Bose–Hubbard model on the simple cubic lattice at fixed chemical potential: moment bootstrap

Each site of the infinite simple cubic lattice holds any number of bosons, n = b†b. A site has 6 neighbours.
H = −Σ_⟨ij⟩ (b_i†b_j + h.c.) + 5 Σ n_i(n_i − 1) − 6 Σ n_i.
Bound e, the lowest energy per site over all particle numbers.

Bounds and proved ranges are rounded outwards (lower ends down, upper ends up). Gaps come from the rounded bounds.

For a first lower bound, dropping (b_i − b_j)†(b_i − b_j) ≥ 0 from every bond leaves 5n(n − 1) − 12n on each site. For n = 0, 1, 2, … this convex function starts 0, −12, −14, −6, 12, so e ≥ −14.

Trial states give the upper bounds −9.912 from a mean-field product with ⟨n⟩ = 1.50 and |⟨b⟩| = 1.12; −9.948 from a product of clusters of 4 sites.

The bootstrap works with the moments of a large periodic lattice's ground state, which stays a ground state when averaged over the space group, complex conjugation and the global phase. Let 1 be a neighbour of site 0, and average over the choices. Then
e = −6⟨n⟩ + 5⟨b†²b²⟩ − 6⟨b₀†b₁⟩.
Minimizing this under constraints that the ground state obeys gives a lower bound. For any operators O, the matrix ⟨O†O′⟩ is positive (positivity), and ⟨[H, O]⟩ = 0 (stationarity). As no O can lower the energy, the matrix G(O, O′) = ½⟨O†[H, O′] + O′†[H, O]⟩ is positive too (stability). For example,
G(b, b) = 6⟨n⟩ − 10⟨b†²b²⟩ + 6⟨b₀†b₁⟩
G(b†, b†) = −6 + 14⟨n⟩ + 10⟨b†²b²⟩ − 6⟨b₀†b₁⟩
G(n, n) = 6⟨b₀†b₁⟩
G(b², b²) = 2⟨b†²b²⟩ − 20⟨b†³b³⟩ + 12⟨b₀†²b₀b₁⟩
G(b†b², b†b²) = −4⟨b†²b²⟩ − 24⟨b†³b³⟩ − 10⟨b†⁴b⁴⟩ + 12⟨b₀†²b₀b₁⟩ + 6⟨b₀†³b₀²b₁⟩
G(b†², b†²) = −4 + 112⟨n⟩ + 118⟨b†²b²⟩ + 20⟨b†³b³⟩ − 24⟨b₀†b₁⟩ − 12⟨b₀†²b₀b₁⟩
G(b, b†b²) = −4⟨b†²b²⟩ − 10⟨b†³b³⟩ + 6⟨b₀†²b₀b₁⟩

The first rung is positivity for the operators 1, b₀², b₀³, and b, b† and n on site 0 and its 6 neighbours. Later rungs add stationarity and stability, which grow with the moments in use, and these groups of operators with their adjoints (not counting any that the first rung has):
hops (12 operators): b_i†b_j, n_j on bonds at site 0
far (36 operators): b within two steps
cubics (62 operators): b_i, n_i b_i, n_i b_j, b_i†b_j² on the hops' bonds
pairs (25 operators): b_i², b_i b_j there
quartics (37 operators): b_i†²b_i², b_i†²b_i b_j, n_i n_j there
integers: ⟨O†(n₀ − m)(n₀ − m − 1)O′⟩ is positive, for m = 0…3 and O of degree 2 or less
Each dual certificate is checked in interval arithmetic. Its residual is controlled by a priori bounds ⟨b†ᵏbᵏ⟩ ≤ 2.2, 2.7, 2.5, 2.6, … for k = 1, 2, …, which follow from G(bᵏ, bᵏ) ≥ 0.

Each row keeps the earlier constraints. Where there was a choice, the first column shows the gap that each candidate would leave, and the best was taken. Gaps to −9.948 are relative to the size of the best trial state's hopping energy, which is 7.60.
gap if added | added | moments | largest matrix | e ≥ | gap | seconds (other candidates excluded)
– | first rung | 9 | 8 | −14.451 | 59% | 0.03
– | stationarity and stability | 15 | 8 | −14.451 | 59% | 0.04
hops 12%, far 59%, cubics 19%, pairs 59%, quartics 43%, integers 53% | hops | 58 | 20 | −10.886 | 12% | 0.08
far 12%, cubics 7.8%, pairs 9.1%, quartics 6.6%, integers 12% | quartics | 138 | 57 | −10.446 | 6.6% | 0.3
far 6.5%, cubics 5.7%, pairs 6.6%, integers 6.2% | cubics | 355 | 57 | −10.380 | 5.7% | 1
far 4.2%, pairs 5.7%, integers 5.6% | far | 495 | 57 | −10.266 | 4.2% | 3
pairs 4.1%, integers 4.1% | integers | 495 | 57 | −10.262 | 4.1% | 3
– | pairs | 495 | 57 | −10.257 | 4.1% | 3
The last rung has 46 stationarity equations. Its gap is 9.4% without stability, 7.8%* without quartics, 6.7% without hops, 6.1% without cubics, 5.6% without far and still 4.1% without any one of integers, pairs or stationarity. An asterisk means that the solver stalled short of the optimum, and the entry is the best that was certified with those constraints or some of them.

Some optimal moments of the first and last rungs follow. They are uncertified, and quantities at an optimum use their unrounded values. Extremizing a moment on the last rung, with the energy held below the best trial state's, proves a range for it. A dash marks a first-rung moment that isn't in e.
moment | first rung | last rung | proved range
⟨n⟩ | 1.70 | 1.52 | 1.42 to 1.61
⟨b†²b²⟩ | 1.19 | 1.32 | 1.10 to 1.52
⟨b₀†b₁⟩ | 1.70 | 1.29 | 1.14 to 1.36
⟨n₀n₁⟩ | – | 2.23 | 1.96 to 2.51
⟨b†³b³⟩ | – | 0.57 | 0.40 to 0.70
At the last optimum, G(b, b†b²)² ≤ G(b, b) G(b†b², b†b²) reads 1.87² ≤ 3.67 × 3.32. The density is strictly between 1 and 2, which excludes a Mott insulator of integer filling. In all, −10.257 ≤ e ≤ −9.948. Fitted to the last rung's moments, the operator A ≈ b₀ + 0.74n₀b₀ − 0.29 Σ_j b_j + 0.042n₀ Σ_j b_j − 0.066 Σ_j n_j b_j has ⟨A†A⟩ = 0.0030 before rounding, against 1.5 for its first term alone, so its square is a nearly tight constraint.

With stationarity, stability, hops, quartics and cubics added, at other chemical potentials:
coefficient of Σ n | e ≥ | trial state's e | ⟨n⟩
−1 | −4.08 | −3.73 | 0.81 to 1.12
−7/2 | −6.90 | −6.51 | 1.08 to 1.39
−17/2 | −14.52 | −14.04 | 1.61 to 1.91
−11 | −19.30 | −18.79 | 1.88 to 2.16